H₄³⁺ as an irregular planar cluster: a lower bound from the local energy of a combination of Slater functions

An electron moves around these fixed nuclei, with positions (x, y, z) in bohr:
  1: charge 1 at (−1.8, 0.1, 0)
  2: charge 1 at (−0.3, −0.9, 0)
  3: charge 1 at (0.4, 1, 0)
  4: charge 1 at (1.7, −0.2, 0)
E is the ground-state energy. In atomic units, without the constant repulsion between the nuclei, H = −∇²/2 + V, where V is the sum over the nuclei of −(charge)/(distance from the nucleus). Write Δ for ∇².
A variational calculation with many Gaussians gives E ≈ −2.2022 (computed). The task is to prove a lower bound without a basis set.

Terms that are alike share a coefficient, and are written as sums:
  Σ is over all the nuclei
  Σ_A is over nucleus 1
  Σ_C is over nucleus 3
  Σ_D is over nucleus 4
  Σ_K is over the pair (3, 4), 1.8 apart
  Σ_L is over the pair (1, 2), 1.8 apart
  Σ_M is over the pair (2, 3), 2.0 apart
  Σ_N is over the pair (2, 4), 2.1 apart
  Σ_O is over the pair (1, 3), 2.4 apart
  Σ_T is over the triple (2, 3, 4)
  Σ_U is over the triple (1, 2, 3)
Inside a sum, a, b and d are the electron's distances from the first, second and third nucleus. So |∇a| = 1 and Δa = 2/a, and c = ∇a·∇b is the cosine of the angle between the directions to the two nuclei. Also r² = x² + y² + z².

For a positive function P, which may have cusps but no kink across a surface, the local energy of φ = P is
  W = Hφ/φ = V − ΔP/(2P).
For any state ψ, integration by parts gives ⟨ψ|H − W|ψ⟩ = ∫|∇ψ − ψ∇φ/φ|²/2 ≥ 0, so E ≥ inf W (Barta's inequality). If P is a linear combination of fixed functions, W ≥ a given bound is one linear constraint on the coefficients for each point, so the best bound comes from linear programs, and needs no integrals. Only a few constraints are active. Adding a multiple of f to P changes W at the rate ((V − W)f − Δf/2)/P. The sum of these rates, weighted by the active constraints' Lagrange multipliers, is the rate at which the best bound starts to change, so it gives the coefficient's sign. The exception is an f that outgrows P far away, as a negative coefficient would then make P negative. Limits are for ε → 0⁺. Where W diverges, the constraint is that its leading coefficient is not negative, and the rates are those of that coefficient. The rates use the printed coefficients. Multipliers and optimized values are only computed. The multipliers add up to 1, apart from those where W diverges, and negligible ones are left out. “Proved” means that P > 0 and W ≥ the bound were verified for all configurations by interval arithmetic on boxes, with 1/r as a coordinate far away, and with each pole bounded through its coefficient. Proved bounds are rounded down, and the gaps and their percentages come from the bounds and E as printed.

Far away, W tends to −k²/2 if P falls off as exp(−kr), so the bound can only approach E if k ≤ √(−2E) ≈ 2.10. Start with equal orbitals on all the nuclei, P = Σ(exp(−1.8a)). At a nucleus, W has a pole with coefficient 1.8/P minus the charge. For one nucleus of each kind:
  nucleus 1: P ≈ 1.055, coefficient 0.706
  nucleus 2: P ≈ 1.087, coefficient 0.656
  nucleus 3: P ≈ 1.081, coefficient 0.665
  nucleus 4: P ≈ 1.065, coefficient 0.690
No pole is negative, and E ≥ −3.14 is proved, which leaves a gap of 0.94 to the computed E. W is lowest at (0.4, −0.1, 0), 1.1 from nuclei 2 and 3, which is constraint (1).

Each new term comes from a scan of simple ones, with exponents and constants sized from the variational calculation. Every candidate in turn is added, with all the coefficients roughly optimized, and is set aside if that fails or makes them very large. One of the rest is picked by how close its bound comes to the computed E, with a penalty for a long formula. The other candidates shown are sampled afterwards, favouring those that gain, but leaving out any that beat it or nearly tie. Pairs of the candidates shown are tried too, though some may be skipped. A pair is kept only if it looks clearly better than those tried that include the term picked and have no tiny coefficient. The search also tries dropping a term that it added earlier. These tries are reported only when they are adopted.

Round 1. About 190 candidates are tried for a term βf, including these:
  f = Σ_C(a² exp(−1.8a)), Δf = Σ_C((6 − 10.8a + 3.24a²) exp(−1.8a)). It outgrows P far away, so β ≥ 0.
  f = Σ_M((b − a) exp(−1.8b)), Δf = Σ_M((−2/a + 2/b − 7.2 + 3.6a/b − 3.24a + 3.24b + 3.6c) exp(−1.8b)).
  f = Σ_M(ab exp(−1.5a − 1.5b)), Δf = Σ_M((2a/b + 2b/a − 6a − 6b + 2c + 4.5ab − 3ac − 3bc + 4.5abc) exp(−1.5a − 1.5b)).
  f = exp(−3√(3 + r²)), Δf = (9r²/(3 + r²) + 3r²/((3 + r²)√(3 + r²)) − 9/√(3 + r²)) exp(−3√(3 + r²)).
  f = Σ_M(ab exp(−0.9a − 0.9b)), Δf = Σ_M((2a/b + 2b/a − 1.8a(2 + c) − 1.8b(2 + c) + 2c + 1.62ab(1 + c)) exp(−0.9a − 0.9b)). It outgrows P far away, so β ≥ 0.
With all the coefficients optimized again:
  f | rate at (1) | best β | bound
  Σ_C(a² exp(−1.8a)) | 0.36 | 0.66 | −2.97
  Σ_M((b − a) exp(−1.8b)) | 1.1 | 0.27 | −2.90
  Σ_M(ab exp(−1.5a − 1.5b)) | 0.22 | 5.5 | −2.64
  exp(−3√(3 + r²)) | 0.028 | 89 | −2.76
  Σ_M(ab exp(−0.9a − 0.9b)) | 0.36 | 1.1 | −2.89
Keep Σ_M(ab exp(−1.5a − 1.5b)), so that P = Σ(exp(−1.8a)) + β Σ_M(ab exp(−1.5a − 1.5b)).
With β = 5.5, E ≥ −2.65 is proved, which leaves a gap of 0.45.
At the optimum, the active constraints are:
  (1) (−1.04, −0.25, 0), 0.84 from nucleus 1: multiplier 0.85
  (2) (−0.2, −0.6, 0), 0.32 from nucleus 2: multiplier 0.15

Round 2. About 190 candidates are tried for a term γf, including these:
  f = Σ_K(ab exp(−1.5a − 1.5b)), Δf = Σ_K((2a/b + 2b/a − 6a − 6b + 2c + 4.5ab − 3ac − 3bc + 4.5abc) exp(−1.5a − 1.5b)).
  f = z² exp(−3√(1 + r²)), Δf = (2 + 9r²z²/(1 + r²) + 3r²z²/((1 + r²)√(1 + r²)) − 21z²/√(1 + r²)) exp(−3√(1 + r²)).
  f = Σ_M((a + b) exp(−0.9a − 0.9b)), Δf = Σ_M((2/a − 1.8(a + b)/a + 2/b − 1.8(a + b)/b − 3.6(1 + c) + 1.62(1 + c)(a + b)) exp(−0.9a − 0.9b)). It outgrows P far away, so γ ≥ 0.
  f = Σ_U(abd exp(−0.6a − 0.6b − 0.6d)). It outgrows P far away, so γ ≥ 0.
  f = y² exp(−1.8√(3 + r²))/(3 + r²), Δf = (2/(3 + r²) − 12.6y²/((3 + r²)√(3 + r²)) − 14y²/(3 + r²)² + 3.24r²y²/(3 + r²)² + 9r²y²/((3 + r²)²√(3 + r²)) + 8r²y²/(3 + r²)³) exp(−1.8√(3 + r²)).
  f = z² exp(−3√(3 + r²)), Δf = (2 + 9r²z²/(3 + r²) + 3r²z²/((3 + r²)√(3 + r²)) − 21z²/√(3 + r²)) exp(−3√(3 + r²)).
With all the coefficients optimized again:
  f | rates at (1), (2) | weighted sum | best γ | bound
  Σ_K(ab exp(−1.5a − 1.5b)) | −0.011, −0.038 | −0.015 | no gain (meaning under about 1% of what is left to gain)
  z² exp(−3√(1 + r²)) | −0.022, −0.035 | −0.024 | −2.3 | −2.59
  Σ_M((a + b) exp(−0.9a − 0.9b)) | 0.069, −0.27 | 0.018 | no gain
  Σ_U(abd exp(−0.6a − 0.6b − 0.6d)) | −0.067, −0.98 | −0.20 | no gain
  y² exp(−1.8√(3 + r²))/(3 + r²) | −0.0089, −0.00055 | −0.0076 | −5.0 | −2.61
  z² exp(−3√(3 + r²)) | −0.0039, −0.0048 | −0.0040 | −6.6 | −2.61
Keep z² exp(−3√(1 + r²)), so that P = Σ(exp(−1.8a)) + β Σ_M(ab exp(−1.5a − 1.5b)) + γz² exp(−3√(1 + r²)).
With γ = −2.3 and β = 5.7, E ≥ −2.6 is proved, which leaves a gap of 0.40.
At the optimum, the active constraints are:
  (1) (1.1, 0.3, 0), 0.78 from nucleus 4: multiplier 0.74
  (2) (−0.22, −0.62, 0), 0.29 from nucleus 2: multiplier 0.13
  (3) (−0.1, 0, 1.5), 1.8 from nucleus 2: multiplier 0.13

Round 3. So far k = 1.8. Try other values in P = Σ(exp(−ka)) + β Σ_M(ab exp(−1.5a − 1.5b)) + γz² exp(−3√(1 + r²)), optimizing the coefficients for each:
  k = 1.5: −2.605
  k = 1.6: −2.590
  k = 1.8: −2.591
  k = 1.9: −2.626
  k = 2: −2.722
Keep k = 1.6, so that P = Σ(exp(−1.6a)) + β Σ_M(ab exp(−1.5a − 1.5b)) + γz² exp(−3√(1 + r²)).
With γ = −2 and β = 4, E ≥ −2.6 is proved, which leaves a gap of 0.40.

Round 4. About 190 candidates are tried for a term δf, including these:
  f = y² exp(−1.6√(3 + r²))/(3 + r²), Δf = (2/(3 + r²) − 11.2y²/((3 + r²)√(3 + r²)) − 14y²/(3 + r²)² + 2.56r²y²/(3 + r²)² + 8r²y²/((3 + r²)²√(3 + r²)) + 8r²y²/(3 + r²)³) exp(−1.6√(3 + r²)).
  f = Σ_K((a − b) exp(−1.6a)), Δf = Σ_K((2/a − 2/b − 6.4 + 3.2b/a + 2.56a − 2.56b + 3.2c) exp(−1.6a)).
  f = Σ_K(ab exp(−3a − 3b)), Δf = Σ_K((2a/b + 2b/a − 6a(2 + c) − 6b(2 + c) + 2c + 18ab(1 + c)) exp(−3a − 3b)).
  f = r² exp(−1.6√(1 + r²)), Δf = (6 + 2.56r⁴/(1 + r²) + 1.6r⁴/((1 + r²)√(1 + r²)) − 11.2r²/√(1 + r²)) exp(−1.6√(1 + r²)). It outgrows P far away, so δ ≥ 0.
  f = x exp(−1.6√(3 + r²))/(3 + r²), Δf = (−8x/((3 + r²)√(3 + r²)) − 10x/(3 + r²)² + 2.56r²x/(3 + r²)² + 8r²x/((3 + r²)²√(3 + r²)) + 8r²x/(3 + r²)³) exp(−1.6√(3 + r²)).
With all the coefficients optimized again:
  f | best δ | bound
  y² exp(−1.6√(3 + r²))/(3 + r²) | −5.3 | −2.53
  Σ_K((a − b) exp(−1.6a)) | 0.025 | −2.58
  Σ_K(ab exp(−3a − 3b)) | 0.92 | −2.58
  r² exp(−1.6√(1 + r²)) | no gain
  x exp(−1.6√(3 + r²))/(3 + r²) | 0.42 | −2.58
Keep y² exp(−1.6√(3 + r²))/(3 + r²), so that P = Σ(exp(−1.6a)) + β Σ_M(ab exp(−1.5a − 1.5b)) + γz² exp(−3√(1 + r²)) + δy² exp(−1.6√(3 + r²))/(3 + r²).
With δ = −5, γ = −2.6 and β = 3.9, E ≥ −2.54 is proved, which leaves a gap of 0.34.
At the optimum, the active constraints are:
  (1) (1.05, 0.34, 0), 0.85 from nucleus 4: multiplier 0.37
  (2) (0.8, −0.98, 0), 1.1 from nucleus 2: multiplier 0.3
  (3) (−0.21, −0.59, 0.01), 0.32 from nucleus 2: multiplier 0.2
  (4) (0, 0, 1), 1.4 from nucleus 2: multiplier 0.13

Round 5. About 190 candidates are tried for a term ηf, including these:
  f = Σ_N((a² − b²) exp(−6a)), Δf = Σ_N((−36a + 12b²/a + 36a² − 36b² + 24bc) exp(−6a)).
  f = Σ_O(b exp(−1.6a)), Δf = Σ_O((2/b − 3.2b/a + 2.56b − 3.2c) exp(−1.6a)). It outgrows P far away, so η ≥ 0.
  f = Σ_M((a + b) exp(−0.8a − 0.8b)), Δf = Σ_M((2/a − 1.6(a + b)/a + 2/b − 1.6(a + b)/b − 3.2(1 + c) + 1.28(1 + c)(a + b)) exp(−0.8a − 0.8b)). It outgrows P far away, so η ≥ 0.
  f = Σ_M(exp(−0.8a − 0.8b)), Δf = Σ_M((−1.6/a − 1.6/b + 1.28(1 + c)) exp(−0.8a − 0.8b)).
  f = Σ_T(exp(−0.54a − 0.54b − 0.54d)).
  f = Σ_M(exp(−0.8a − 0.8b)/(a + b)), Δf = Σ_M((−1.6/(a(a + b)) − 1.6/(b(a + b)) + 1.28(1 + c)/(a + b) − 2/(a(a + b)²) − 2/(b(a + b)²) + 3.2(1 + c)/(a + b)² + 4(1 + c)/(a + b)³) exp(−0.8a − 0.8b)).
  f = Σ_O(exp(−0.8a − 1.6b)), Δf = Σ_O((−1.6/a − 3.2/b + 3.2 + 2.56c) exp(−0.8a − 1.6b)).
With all the coefficients optimized again:
  f | rates at (1), (2), (3), (4) | weighted sum | best η | bound
  Σ_N((a² − b²) exp(−6a)) | −0.00044, 0.083, 3.6, 0.027 | 0.75 | no gain
  Σ_O(b exp(−1.6a)) | −0.021, −0.032, −0.37, −0.11 | −0.11 | no gain
  Σ_M((a + b) exp(−0.8a − 0.8b)) | 0.0082, 0.27, −0.53, 0.56 | 0.051 | 0.36 | −2.52
  Σ_M(exp(−0.8a − 0.8b)) | 0.0011, 0.045, 0.17, 0.18 | 0.071 | 1.0 | −2.50
  Σ_T(exp(−0.54a − 0.54b − 0.54d)) | 0.17, 0.16, −0.020, 0.10 | 0.12 | 0.096 | −2.51
  Σ_M(exp(−0.8a − 0.8b)/(a + b)) | −0.017, −0.015, 0.29, 0.032 | 0.051 | 0.72 | −2.51
  Σ_O(exp(−0.8a − 1.6b)) | −0.037, −0.013, −0.048, −0.0079 | −0.028 | no gain
Keep Σ_M(exp(−0.8a − 0.8b)), so that P = Σ(exp(−1.6a)) + β Σ_M(ab exp(−1.5a − 1.5b)) + γz² exp(−3√(1 + r²)) + δy² exp(−1.6√(3 + r²))/(3 + r²) + η Σ_M(exp(−0.8a − 0.8b)).
With η = 1, δ = −6.8, γ = −4 and β = 4, E ≥ −2.51 is proved, which leaves a gap of 0.31.

Round 6. About 190 candidates are tried for a term ζf, including these:
  f = x² exp(−3√(3 + r²)), Δf = (2 + 9r²x²/(3 + r²) + 3r²x²/((3 + r²)√(3 + r²)) − 21x²/√(3 + r²)) exp(−3√(3 + r²)).
  f = Σ_C(exp(−1.6a)/(3 + a)), Δf = Σ_C((−3.2/(a(3 + a)) + 2.56/(3 + a) − 2/(a(3 + a)²) + 3.2/(3 + a)² + 2/(3 + a)³) exp(−1.6a)).
  f = Σ_N(exp(−0.32a − 1.28b)), Δf = Σ_N((−0.64/a − 2.56/b + 0.1024(17 + 8c)) exp(−0.32a − 1.28b)).
  f = Σ_L(exp(−3a − 3b)), Δf = Σ_L((−6/a − 6/b + 18 + 18c) exp(−3a − 3b)).
  f = x² exp(−3√(1 + r²)), Δf = (2 + 9r²x²/(1 + r²) + 3r²x²/((1 + r²)√(1 + r²)) − 21x²/√(1 + r²)) exp(−3√(1 + r²)).
With all the coefficients optimized again:
  f | best ζ | bound
  x² exp(−3√(3 + r²)) | 45 | −2.402
  Σ_C(exp(−1.6a)/(3 + a)) | no gain
  Σ_N(exp(−0.32a − 1.28b)) | 0.081 | −2.491
  Σ_L(exp(−3a − 3b)) | no gain
  x² exp(−3√(1 + r²)) | 7.1 | −2.421
Keep x² exp(−3√(3 + r²)), so that P = Σ(exp(−1.6a)) + β Σ_M(ab exp(−1.5a − 1.5b)) + γz² exp(−3√(1 + r²)) + δy² exp(−1.6√(3 + r²))/(3 + r²) + η Σ_M(exp(−0.8a − 0.8b)) + ζx² exp(−3√(3 + r²)).
With ζ = 40, η = 2, δ = −4, γ = −1 and β = 3.2, E ≥ −2.407 is proved, which leaves a gap of 0.20.
At the optimum, the active constraints are:
  (1) (1.26, 0.05, 0), 0.51 from nucleus 4: multiplier 0.46
  (2) (0.1, −0.61, 0.77), 0.91 from nucleus 2: multiplier 0.26
  (3) (0.4, −0.84, 0), 0.70 from nucleus 2: multiplier 0.18
  (4) (−0.14, −0.59, 0), 0.35 from nucleus 2: multiplier 0.1

Round 7. About 190 candidates are tried for a term κf, including these:
  f = Σ_O((b − a) exp(−1.6b)), Δf = Σ_O((−2/a + 2/b − 6.4 + 3.2a/b − 2.56a + 2.56b + 3.2c) exp(−1.6b)).
  f = Σ_A(a³ exp(−1.6a)), Δf = Σ_A((12a − 12.8a² + 2.56a³) exp(−1.6a)). It outgrows P far away, so κ ≥ 0.
  f = Σ_N(exp(−0.8a − 0.8b)/(a + b)), Δf = Σ_N((−1.6/(a(a + b)) − 1.6/(b(a + b)) + 1.28(1 + c)/(a + b) − 2/(a(a + b)²) − 2/(b(a + b)²) + 3.2(1 + c)/(a + b)² + 4(1 + c)/(a + b)³) exp(−0.8a − 0.8b)).
  f = Σ_N(exp(−0.8a − 1.6b)), Δf = Σ_N((−1.6/a − 3.2/b + 3.2 + 2.56c) exp(−0.8a − 1.6b)).
  f = Σ_N(ab exp(−3a − 3b)), Δf = Σ_N((2a/b + 2b/a − 6a(2 + c) − 6b(2 + c) + 2c + 18ab(1 + c)) exp(−3a − 3b)).
  f = Σ_M(exp(−0.32a − 1.28b)), Δf = Σ_M((−0.64/a − 2.56/b + 0.1024(17 + 8c)) exp(−0.32a − 1.28b)).
  f = Σ_D(a exp(−1.6a)), Δf = Σ_D((2/a − 6.4 + 2.56a) exp(−1.6a)). It outgrows P far away, so κ ≥ 0.
With all the coefficients optimized again:
  f | rates at (1), (2), (3), (4) | weighted sum | best κ | bound
  Σ_O((b − a) exp(−1.6b)) | 0.30, 0.11, 0.091, 0.098 | 0.19 | 0.031 | −2.397
  Σ_A(a³ exp(−1.6a)) | −0.23, 0.067, −0.12, −0.47 | −0.16 | no gain
  Σ_N(exp(−0.8a − 0.8b)/(a + b)) | 0.068, 0.019, 0.19, 0.089 | 0.079 | 1.2 | −2.376
  Σ_N(exp(−0.8a − 1.6b)) | 0.15, 0.00096, 0.078, 0.0060 | 0.084 | 0.74 | −2.370
  Σ_N(ab exp(−3a − 3b)) | 0.0017, −0.00030, 0.0075, 0.00063 | 0.0021 | 23 | −2.387
  Σ_M(exp(−0.32a − 1.28b)) | −0.11, −0.0078, −0.032, −0.081 | −0.066 | −0.30 | −2.390
  Σ_D(a exp(−1.6a)) | −0.020, −0.012, −0.037, −0.15 | −0.034 | no gain
Keep Σ_N(exp(−0.8a − 1.6b)), so that P = Σ(exp(−1.6a)) + β Σ_M(ab exp(−1.5a − 1.5b)) + γz² exp(−3√(1 + r²)) + δy² exp(−1.6√(3 + r²))/(3 + r²) + η Σ_M(exp(−0.8a − 0.8b)) + ζx² exp(−3√(3 + r²)) + κ Σ_N(exp(−0.8a − 1.6b)).
With κ = 0.8, ζ = 60, η = 3, δ = −2, γ = 0.3 and β = 2.9, E ≥ −2.373 is proved, which leaves a gap of 0.17.

So far, P = Σ(exp(−1.6a)) + 2.9 Σ_M(ab exp(−1.5a − 1.5b)) + 0.3z² exp(−3√(1 + r²)) − 2y² exp(−1.6√(3 + r²))/(3 + r²) + 3 Σ_M(exp(−0.8a − 0.8b)) + 60x² exp(−3√(3 + r²)) + 0.8 Σ_N(exp(−0.8a − 1.6b))
gives E ≥ −2.373. The gap is 7.8% of the binding energy, −E.

The search went further. Those steps are left out, as each gained little or was not proved, but they did lead to a better bound. The best one proved is E ≥ −2.358, which leaves a gap of 0.16, and comes from
  P = Σ(exp(−1.6a)) + 3 Σ_M(ab exp(−1.5a − 1.5b)) − 3y² exp(−1.6√(3 + r²))/(3 + r²) + 3.2 Σ_M(exp(−0.8a − 0.8b)) + 130x² exp(−3√(3 + r²)) + 0.9 Σ_N(exp(−0.8a − 1.6b)) − 18x² exp(−1.6√(3 + r²))/(3 + r²).